Torsional levels of 5-hydroxyindole

Let φ be the C(on the substituted side)–C–O–H dihedral angle of 5-hydroxyindole (SMILES Oc1ccc2[nH]ccc2c1). In cm⁻¹, on 2π-periodic functions,

H = −F d²/dφ² + V, F = 20.8, V = 546 − 70 cos φ − 476 cos 2φ − 30 cos 3φ + 30 cos 4φ.

V was fitted to MP2/def2-TZVP energies along a relaxed scan (rms error 1 cm⁻¹), and F to the inverse reduced moment of inertia; the rounded numbers define H. Let E₀ < E₁ < … be the levels whose states are even in φ. Bound the ground level E₀ and the spacings above it, and find what they prove about the shape of 5-hydroxyindole. All claims are about this model, not about experiment.

Bounds, including derived ones, the tabulated min U and any figure marked "at least", are rounded outwards (lower ones down, upper ones up). Percentages come from the printed numbers.

Between 0° and 180°, V peaks at 90° (1052.1). The well at 0° has V = 0.00 and V″ = 1764.0, so its harmonic quantum is √(2·20.8·1764.0) = 270.89 and its harmonic ground level 135.45. The well at 180° has V = 200.00 and V″ = 1084.0, so its harmonic quantum is √(2·20.8·1084.0) = 212.35 and its harmonic ground level 306.18.

For any S(φ), Barta's inequality with exp S gives E₀ ≥ min U, where U = V − 20.8(S″ + S′²). A cosine series S makes U a polynomial in cos φ, whose minimum is checked by Sturm's theorem.

S = 4.8 cos φ gives U ≈ 306.4 + 29.8 cos φ − 236.4 cos 2φ − 30.0 cos 3φ + 30.0 cos 4φ, with the minima 99.8 at 0° and 100.2 at 180°.

S = 4.85 cos φ + 0.36 cos 2φ gives a U with the minima 129.05 at 15° and 129.07 at 180°.

S = 5.82127 cos φ + 0.39554 cos 2φ − 0.11262 cos 3φ gives a U with the minima 132.9089 at 0°, 132.9095 at 27° and 132.9090 at 180°.

cosines in S | best min U found | distance to the upper bound 132.980083, relative to the zero-point energy 133 | time
1 | 99.8 | 25% | 70 ms
2 | 129.0 | 3.0% | 90 ms
3 | 132.908 | 0.054% | 200 ms
4 | 132.9720 | 0.0061% | 200 ms
6 | 132.980008 | 5.6×10⁻⁵% | 400 ms

Excited levels need another argument. Keep cos mφ for m ≤ M. Within the omitted waves H ≥ 20.8m², and only the first 4 of them couple back, so a finite matrix bounds every level from below. That floor passes E₁ only from m ≈ √(307.4/20.8) = 3.8. The upper ends are Ritz values, and the results after this table use M = 14. Rows that would repeat the one above are left out.

M | E₀ | E₁ | time
4 | [121, 142] | [297, 311] | 5 ms
6 | [132.76, 133.34] | [307.378, 307.469] | 6 ms
8 | [132.9784, 132.9848] | [307.420796, 307.420827] | 7 ms
10 | [132.980078, 132.980098] | [307.420803, 307.420809] | 8 ms
12 | [132.980082, 132.980083] | [307.420804, 307.420805] | 9 ms

In this table Barta's bound with 4 cosines is passed at M = 8. The lowest harmonic level, 135.45, is too high by at least 2.4.

With E₁ in [307.420804, 307.420805], the spacing E₁ − E₀ is 174.44 to 174.45. The same truncation works in the other sector, where the bounds are subtracted before rounding. Among sin mφ, the lowest level is 259.51 to 259.52 above E₀. E₀ is about 919.1 below the lowest peak, at 90°.

Which levels belong to the well at 180°? A Ritz vector's residual, over the certified distance to the neighbouring levels, bounds the error in any probability (Davis–Kahan), here by 6×10⁻⁶. The weights from 90° to 180°, with its symmetric images, are:

level | energy | weight
E₀ | [132.980082, 132.980083] | ≤ 0.001
E₁ | [307.420804, 307.420805] | ≥ 0.999

So E₁ is the first of these levels to lie mostly in that range, and it is below the well's rim, 1052.1. That conformer of 5-hydroxyindole is 174.44 to 174.45 cm⁻¹ above the ground level. Against the well at 0°, the minima alone would say 200.00, and the harmonic levels 170.73.

Gaps and ratios use the printed bounds unless stated. Intermediate decimals and uncertified values are each rounded from full precision.